Deep tunnelling of CD₃ in 1,1-difluoroethane

The CD₃ group of 1,1-difluoroethane (SMILES CC(F)F) turns about its C–C bond. In cm⁻¹, on 2π-periodic functions,

H = −2.93 d²/dφ² + V, V = 1149(1 − cos 3φ)/2 − 2(1 − cos 6φ)/2.

V was fitted to MP2/def2-TZVPP energies along a relaxed scan, and F = 2.93 comes from the reduced moment of inertia; the rounded numbers define H.

The ground state, of energy E₀, has period 2π/3. The lowest level whose state gains a phase exp(2πi/3) over that angle lies higher by δ. Bound δ without subtracting two energies. All claims are about this model, not about experiment.

Bounds on E₀, δ and the integrals M and R are rounded outwards (lower ones down, upper ones up), but the tabulated q± and ψ± to the nearest. Ratios, percentages and bounds on δ come from the printed numbers.

Put θ = 3φ, let ψ be the ground state, and write M = ∫ψ² dθ and R = ∫ψ⁻² dθ over one period. Write the other state as fψ, with f(θ + 2π) = exp(2πi/3)f(θ). Then δ = min 26.37∫ψ²|f′|²/∫ψ²|f|². Over any period f changes by √3|f|, so by Cauchy–Schwarz 3|f|² ≤ R∫ψ²|f′|², and δ ≥ 79.11/(MR). Since 4·2 < 1149, V rises all the way from θ = 0 to π, and ψ falls. Now try f = 1 + (exp(2πi/3) − 1)t, with t(θ) = R⁻¹∫₀^θ ψ⁻². It has |f|² = 1 − 3t(1 − t), and ψ²t ≤ θ/R up to π, so ∫ψ²|f|² ≥ M − 3π²/R and δ ≤ 79.11/(MR − 3π²).

A rough E₀ is enough. With c = cos θ, exp(3.16c) has local energy 309.1797 − 491.1708c + 265.3203c² ≥ 81.8, which is Barta's lower bound. The state cos^12(θ/2) has ⟨c⟩ = 12/13 and energy 26.37·12²/92 + 1149/26 − 2·25/(13·14) ≈ 41.27 + 44.19 − 0.27. So 81.8 ≤ E₀ ≤ 85.2.

Start at the barrier top with ψ = 1, ψ′ = 0, and follow ψ″ = qψ, q = (V − E₀)/26.37, into the well. By Sturm's comparison a larger q makes ψ larger. On 6 steps of 30°, use q₊ = (max V − 81.8)/26.37 or q₋ = (min V − 85.2)/26.37, with values of ψ± at each step's end:

θ | V | q₋ | q₊ | ψ₋ | ψ₊
180° to 150° | 1149.0 to 1071.5 | 37.40 | 40.47 | 12.3 | 14.0
150° to 120° | 1071.5 to 860.3 | 29.39 | 37.53 | 224 | 352
120° to 90° | 860.3 to 572.5 | 18.48 | 29.52 | 2400 | 6440
90° to 60° | 572.5 to 285.8 | 7.605 | 18.61 | 12900 | 69600
60° to 30° | 285.8 to 76.5 | −0.3311 | 7.734 | 31000 | 377000
30° to 0° | 76.5 to 0.0 | −3.231 | −0.2022 | held | 923000

The first entries are cosh(6.116π/6) and cosh(6.362π/6). ψ₋ is held constant from the step on which it would turn down, since the true ψ keeps rising. Integrating exactly, M ≤ 2∫ψ₊² ≤ 5.20×10¹¹ and R ≤ 2∫ψ₋⁻² ≤ 0.328, which already proves δ ≥ 4.63×10⁻¹⁰ cm⁻¹. The table refines the steps, and its starred rows use 85.081 ≤ E₀ ≤ 85.083, from 13 plane waves and a Schur complement.

steps | M | R | δ | upper/lower | time
6 | [1.60×10⁹, 5.20×10¹¹] | [0.314, 0.328] | [4.63×10⁻¹⁰, 1.58×10⁻⁷] | 340 | 1 ms
20 | [1.46×10¹⁰, 8.66×10¹⁰] | [0.3146, 0.3166] | [2.88×10⁻⁹, 1.73×10⁻⁸] | 6.0 | 2 ms
100 | [2.92×10¹⁰, 4.49×10¹⁰] | [0.31482, 0.31555] | [5.58×10⁻⁹, 8.61×10⁻⁹] | 1.54 | 7 ms
500 | [3.34×10¹⁰, 3.93×10¹⁰] | [0.31489, 0.31545] | [6.38×10⁻⁹, 7.53×10⁻⁹] | 1.18 | 40 ms
2500 | [3.43×10¹⁰, 3.82×10¹⁰] | [0.31491, 0.31543] | [6.56×10⁻⁹, 7.33×10⁻⁹] | 1.12 | 200 ms
2500* | [3.450×10¹⁰, 3.498×10¹⁰] | [0.3154020, 0.3154110] | [7.170×10⁻⁹, 7.271×10⁻⁹] | 1.014 | 200 ms
20000* | [3.4707×10¹⁰, 3.4768×10¹⁰] | [0.3154057, 0.3154072] | [7.214×10⁻⁹, 7.227×10⁻⁹] | 1.0018 | 1.4 s

At 2500 steps the rough E₀ accounts for 88% of ln(upper/lower). In the end E₀ is known to 0.002 cm⁻¹ and δ to 1.3×10⁻¹¹, or 0.18% of itself; subtraction would need both levels to 13 digits (uncertified, it gives 7.2203×10⁻⁹). Half a tunnelling period of the CD₃ group in 1,1-difluoroethane is about 0.0023 s. Mathieu's deep-well formula 158.22·√(2/π)·s^(3/4)·exp(−4√s), with s = 1149/26.37 ≈ 43.5722 and the term −2(1 − cos 6φ)/2 ignored, gives 7.31×10⁻⁹, or 1.01 times the lower bound.

Gaps and ratios use the printed bounds unless stated. Intermediate decimals and uncertified values are each rounded from full precision. The final bounds are the row with 20000 steps, and the worked staircase is the first row.